A one-dimensional mixture of two Bose gases and one Fermi gas with contact repulsion

Spinless particles fill an infinite line, with ħ = 1, total density 1 and pair potentials λc δ(x − x′). We bound the ground-state energy per particle, E, at λ = 0.05, 0.1, 1 and 10.

Species | Density | Mass | c with A | c with B | c with C
A (boson) | 0.2 | 1 | 5 | 3 | 3
B (boson) | 0.7 | 1 | 3 | 5 | 5
C (fermion) | 0.1 | 1 | 3 | 5 | –

Bounds on E and e(γ) are rounded outwards (lower ones down, upper ones up). Gaps come from the printed numbers.

A Lieb–Liniger gas of density n, inverse mass μ and coupling g has the energy density μn³e(γ)/2, with γ = g/(μn). Here e rises from γ at weak coupling to π²/3, and is enclosed from its integral equation, at the unrounded γ. The lowest state of any symmetry is bosonic, so this is a lower bound for any set of species that share μ and g. Split H into such pieces, where the μ's of those that hold a species add to at most its 1/mass, and the g's of those that hold a pair to at most its λc. The pieces' energies add to a lower bound. Like fermions never meet, so their coupling counts as ∞.

λ | Piece | n | μ | g | γ | e(γ) ≥ | Energy
0.05 | ABC | 1 | 0.63 | 0.15 | 0.238 | 0.1924 | 0.06061
0.05 | BC | 0.8 | 0.367 | 0.1 | 0.341 | 0.2637 | 0.02478
0.05 | A | 0.2 | 0.37 | 0.1 | 1.35 | 0.8000 | 0.00118
0.05 | C | 0.1 | 0.003 | ∞ | ∞ | 3.289 | 5×10⁻⁶
So E ≥ 0.0865.
0.1 | ABC | 1 | 0.65 | 0.3 | 0.462 | 0.3421 | 0.11118
0.1 | BC | 0.8 | 0.345 | 0.2 | 0.725 | 0.4963 | 0.04383
0.1 | A | 0.2 | 0.35 | 0.2 | 2.86 | 1.313 | 0.00184
0.1 | C | 0.1 | 0.005 | ∞ | ∞ | 3.289 | 0.00001
So E ≥ 0.1568.
1 | ABC | 1 | 0.73 | 3 | 4.11 | 1.606 | 0.5862
1 | BC | 0.8 | 0.27 | 2 | 9.26 | 2.255 | 0.1559
1 | A | 0.2 | 0.27 | 2 | 37.0 | 2.962 | 0.0032
So E ≥ 0.745.
10 | ABC | 1 | 1 | 30 | 30.0 | 2.893 | 1.4465
So E ≥ 1.446. Unused coupling: AA 20, BB 20, BC 20.

From above, a group of species shares one Lieb–Liniger wavefunction, with μ averaged over its particles and g over its pairs. Groups that overlap are independent, and add the mean field λc n n′ for each two of their species. Separate domains divide the line; n is then the density inside one, and its energy is weighted by its share.

λ | Group | Domain (share) | n | μ | g | γ | e(γ) ≤ | Energy
0.05 | AB | 1 (1) | 0.9 | 1 | 349/1620 | 0.239 | 0.1934 | 0.07049
0.05 | C | 1 (1) | 0.1 | 1 | ∞ | ∞ | 3.290 | 0.00165
Mean field adds 0.02050, so E ≤ 0.0927.
0.1 | AB | 1 (1) | 0.9 | 1 | 349/810 | 0.479 | 0.3529 | 0.12863
0.1 | C | 1 (1) | 0.1 | 1 | ∞ | ∞ | 3.290 | 0.00165
Mean field adds 0.04100, so E ≤ 0.1713.
1 | AB | 1 (0.87) | 30/29 | 1 | 349/81 | 4.17 | 1.618 | 0.7792
1 | C | 2 (0.13) | 10/13 | 1 | ∞ | ∞ | 3.290 | 0.0973
So E ≤ 0.877.
10 | AB | 1 (0.9) | 1 | 1 | 3490/81 | 43.1 | 3.0053 | 1.3524
10 | C | 2 (0.1) | 1 | 1 | ∞ | ∞ | 3.2899 | 0.1645
So E ≤ 1.517.

Method | λ = 0.05 | λ = 0.1 | λ = 1 | λ = 10
E ≥, pieces of one species (0.02 s per λ) | 0.0517 | 0.0906 | 0.365 | 0.548
E ≥, pieces of up to two species (0.06 s) | 0.0767 | 0.1378 | 0.621 | 1.069
E ≥, pieces of up to three species (0.07 s) | 0.0865 | 0.1568 | 0.745 | 1.446
E ≤, all independent | 0.0933 | 0.1737 | 1.196 | 8.849
E ≤, one group | 1.6450 | 1.6450 | 1.645 | 1.645
E ≤, all apart | 0.1366 | 0.2284 | 0.936 | 1.534
E ≤, best grouping | 0.0927 | 0.1713 | 0.877 | 1.517
best gap/upper bound | 6.7% | 8.5% | 15% | 4.7%